Chiral two-photon Rabi model with a Kerr term: bounds on ⟨a†a⟩

A doublet (σz = ±1, σ₊ = σ₋† = |↑⟩⟨↓|) couples to untruncated oscillators a and b. In units of a's quantum,
H = a†a + 0.5b†b + 1.5σz + 0.02a†²a² + 0.1(a²σ₊ + a†²σ₋) + 0.1(b†²σ₊ + b²σ₋).
Enclose ⟨a†a⟩ in the lowest of the states that H connects to |0,0,↓⟩ (no quanta in a, none in b).

Bounds are rounded outwards (lower ones down, upper ones up), and pivots are rounded down. Widths come from the printed numbers.

a²σ₊ annihilates |0,0,↓⟩, and b†²σ₊ and a†²σ₋ alternately generate |0,0,↓⟩, |0,2,↑⟩, |2,2,↓⟩, |2,4,↑⟩, |4,4,↓⟩, …. In this chain d(n) = ⟨n|H|n⟩ and β(n) = ⟨n−1|H|n⟩², counting sites from 0.
|2j,2j,↓⟩: d(2j) = 2j + 0.5(2j) − 1.5 + 0.02(2j)(2j−1) = 0.08j² + 2.96j − 1.5, β(2j) = 0.01(2j)(2j−1).
|2j,2j+2,↑⟩: d(2j+1) = 2j + 0.5(2j+2) + 1.5 + 0.02(2j)(2j−1) = 0.08j² + 2.96j + 2.5, β(2j+1) = 0.01(2j+2)(2j+1).
Thus d = −1.5, 2.5, 1.54, 5.54, 4.74, 8.74, 8.1, 12.1, … and β = 0, 0.02, 0.02, 0.12, 0.12, 0.3, 0.3, 0.56, ….

The lowest state is a trial state for H + εa†a, whose lowest level therefore obeys E(ε) ≤ E(0) + ε⟨a†a⟩. So E(0) is needed from above, and E(±ε) from below. The state ψ = (50, −2) has Σψ² = 2504 and Σdψ² = −3750 + 10 = −3740, and the links subtract 2(100√0.02) ≥ 28.28, so ⟨H⟩ ≤ (−3740 − 28.28)/2504 ≤ −1.5049. Its own value of a†a, (0)/2504 ≈ 0, is no bound.

For ε = 0.05, d(2j) = 0.08j² + 3.06j − 1.5 and d(2j+1) = 0.08j² + 3.06j + 2.5. For any weight q > 0, a link can lower the energy by at most qψ(n)² + (β/q)ψ(n−1)², by a completed square. So H ≥ diag R, with R(n) = d(n) − q(n) − β(n+1)/q(n+1) and q(0) = 0. The weights q(2j) = 1.25(2j) and q(2j+1) = 1.25(2j+2) give
R(2j) = 0.08j² + 3.06j − 1.5 − 1.25(2j) − 0.008(2j+1) = 0.08j² + 0.544j − 1.508,
R(2j+1) = 0.08j² + 3.06j + 2.5 − 1.25(2j+2) − 0.008(2j+1) = 0.08j² + 0.544j − 0.008.
Beyond site 3, R(n) ≥ R(4) = −0.1 ≥ x = −1.5052, so there the pivots of H − x, eliminated inwards by p(n) = d(n) − x − β(n+1)/p(n+1), are at least q(n). From q(4) = 5, rounding down:
p(3): 7.1452 − 0.12/5 → 7.1212
p(2): 3.1452 − 0.12/7.1212 → 3.1283
p(1): 4.0052 − 0.02/3.1283 → 3.9988
p(0): 0.0052 − 0.02/3.9988 → 0.0001
All are positive, so E(0.05) ≥ −1.5052.

For ε = −0.05, d(2j) = 0.08j² + 2.86j − 1.5 and d(2j+1) = 0.08j² + 2.86j + 2.5. The same q gives R(2j) = 0.08j² + 0.344j − 1.508 and R(2j+1) = 0.08j² + 0.344j − 0.008. Beyond site 3, R(n) ≥ R(4) = −0.5 ≥ x = −1.5052, and from q(4) = 5:
p(3): 6.9452 − 0.12/5 → 6.9212
p(2): 2.9452 − 0.12/6.9212 → 2.9278
p(1): 4.0052 − 0.02/2.9278 → 3.9983
p(0): 0.0052 − 0.02/3.9983 → 0.0001
So E(−0.05) ≥ −1.5052.

Hence ⟨a†a⟩ ≥ (−1.5052 + 1.5049)/0.05 = −0.006 (which is trivial) and ⟨a†a⟩ ≤ (−1.5049 + 1.5052)/0.05 = 0.006. With more digits in the energies, and ⟨a†a⟩ ≈ 5.46e-6 as the scale:
last site kept | ε | lower | upper | width/⟨a†a⟩
1 | ±0.1 | −0.00010 | 0.00010 | 37
1 | ±0.01 | −0.0010 | 0.0010 | 366
1 | ±0.001 | −0.010 | 0.010 | 3663
3 | ±0.1 | 0.00000512 | 0.00000586 | 0.14
3 | ±0.01 | 0.00000540 | 0.00000553 | 0.024
3 | ±0.001 | 0.00000520 | 0.00000570 | 0.092
5 | ±0.1 | 0.00000512 | 0.00000586 | 0.14
5 | ±0.01 | 0.00000541 | 0.00000551 | 0.018
5 | ±0.001 | 0.00000530 | 0.00000560 | 0.055

The curvature −E″(0) ≈ 7.3e-6 adds about 7.3e-6|ε| to the width at small ε, while errors in the energies are divided by |ε|. From the row with last site 5 and ε = ±0.01, 0.00000541 ≤ ⟨a†a⟩ ≤ 0.00000551.